A moment hierarchy for spins 1 on a polyhedron of 6 quadrilaterals, 6 pentagons and 6 hexagons

All 29 sites have spin s = 1. H = Σ J Sᵢ·Sⱼ over 45 bonds:
J = 1 on the path 1–2–…–29, 1–4, 1–6, 2–7, 3–12, 5–10, 8–13, 9–16, 11–15, 14–16, 14–19, 15–21, 17–22, 18–25, 20–27, 23–28, 24–29, 26–29
It has 6.9×10¹³ states and 12 site symmetries. Enclose its ground-state energy E₀.

Bounds are rounded outwards (lower ones down, upper ones up). Gaps and percentages come from the printed bounds.

Luttinger–Tisza. As a matrix, J + diag(μ) ⪰ 0 for μ = 3 on {1,2,4,6,24,26,28,29}, 2.99 on {3,5,7,23,25,27}, 2.88 on {8,10,12,18,20,22}, 2.66 on {9,11,13,17,19,21} and 1.89 on {14,15,16}. Then H + ½Σ μSᵢ² is a sum of squares, and E₀ ≥ −½Σ μ s(s+1) = −½(8×3×2 + 6×2.99×2 + 6×2.88×2 + 6×2.66×2 + 3×1.89×2) ≥ −80.850. With s² instead, unentangled states have ⟨H⟩ ≥ −40.425.

Or split H into solvable pieces and their symmetry images, and add up the minima. S(A) sums the spins on the sites A:
  S₁·S(2,4,6) ≥ −1×(3 + 1) = −4; likewise S₂₉·S(24,26,28)
  S₃·S(2,4,12) ≥ −1×(3 + 1) = −4 [6 images]
  S₉·S(8,10,16) ≥ −1×(3 + 1) = −4 [6 images]
  0.5 S(14,15,16)² ≥ 0
Subtract the squares' s(s+1) terms, 1.5×2 = 3. So E₀ ≥ −2×4 − 6×4 − 6×4 − 3 = −59. Luttinger–Tisza's optimum would make S₁·S(2,4,6) ≈ −6.0, below its minimum.

Singlets on 1–6, 3–12, 4–5, 7–8, 9–16, 10–11, 13–14, 15–21, 17–22, 18–19, 20–27, 23–28, 24–29, 25–26 give E₀ ≤ −14×2 = −28.

Matrix-product states of spin 0 keeping 10, 30, 100 and 300 multiplets (28 s) certify E₀ ≤ −51.222, −51.530, −51.549 and −51.549. From below, minimize ⟨H⟩ over moments that obey ⟨O†O⟩ ≥ 0 for O in a growing span of operators, and two commutator conditions that any ground state meets. Quadratics are Sᵢ·Sⱼ, Sᵢ×Sⱼ and the symmetric traceless tensors SᵢᵃSⱼᵇ (also with i = j). Gaps are relative to the best trial energy, −51.549:
  the identity and the 29 spins, which is Luttinger–Tisza with the best μ (55 moments, <0.1 s): E₀ ≥ −80.804, gap 57%
  + quadratics on the 45 bonds (499 moments, 0.3 s): E₀ ≥ −53.936, gap 4.6%
  + quadratics on 126 pairs within distance 2 (2141 moments, 8 s): E₀ ≥ −53.369, gap 3.5%
  + ⟨[H, Sᵢ·Sⱼ×Sₖ]⟩ = 0 on connected sites (2141 moments, 8 s): E₀ ≥ −53.343, gap 3.5%
  + ⟨[O†, [H, O]]⟩ ≥ 0 on bonds (2141 moments, 10 s): E₀ ≥ −53.329, gap 3.5%
So −1.8390 ≤ E₀/29 ≤ −1.7775. Entanglement gains at least −40.425 + 51.549 = 11.124, and the enclosure's width, 1.78, is 16% of that.

The quadratics gain 27.435 in reaching −53.369. That bound falls to −55.464 (8% of the gain lost) without Sᵢ·Sⱼ, falls to −66.227 (47% of the gain lost) without Sᵢ×Sⱼ and falls to −53.393 (under 1% of the gain lost) without the tensors.

Uncertified mean ⟨Sᵢ·Sⱼ⟩ in the last relaxation (trial state in brackets), for 69 of the 406 pairs:
  distance 1: −1.295 (−1.282) on 6 pairs like 1–2, −1.274 (−1.258) on 12 pairs like 2–3, −1.251 (−1.213) on 6 pairs like 3–12, −1.187 (−1.169) on 12 pairs like 8–9, −1.164 (−1.080) on 6 pairs like 9–16, −0.513 (−0.325) on 3 pairs like 14–15
  distance 2: 0.921 (0.922) on 6 pairs like 1–3
  distance 3: −0.786 (−0.771) on 6 pairs like 1–8
  distance 4: 0.662 (0.641) on 6 pairs like 1–9
  distance 5: −0.277 (−0.317) on 6 pairs like 1–14
The pieces' gap of 14% arises as the trial state's unrounded correlations give S₁·S(2,4,6) ≈ −3.85 against −4, S₃·S(2,4,12) ≈ −3.73 against −4, S₉·S(8,10,16) ≈ −3.42 against −4 and 0.5 S(14,15,16)² ≈ 2.0 against 0.

With ⟨H⟩ at most the trial energy, quadratics and commutators certify that in any ground state ⟨Sᵢ·Sⱼ⟩, averaged over the 3 pairs like 14–15, is in [−0.922, 0.515], which leaves its sign open. Likewise S(S+1) ≤ 23.3, so the total spin is at most 4.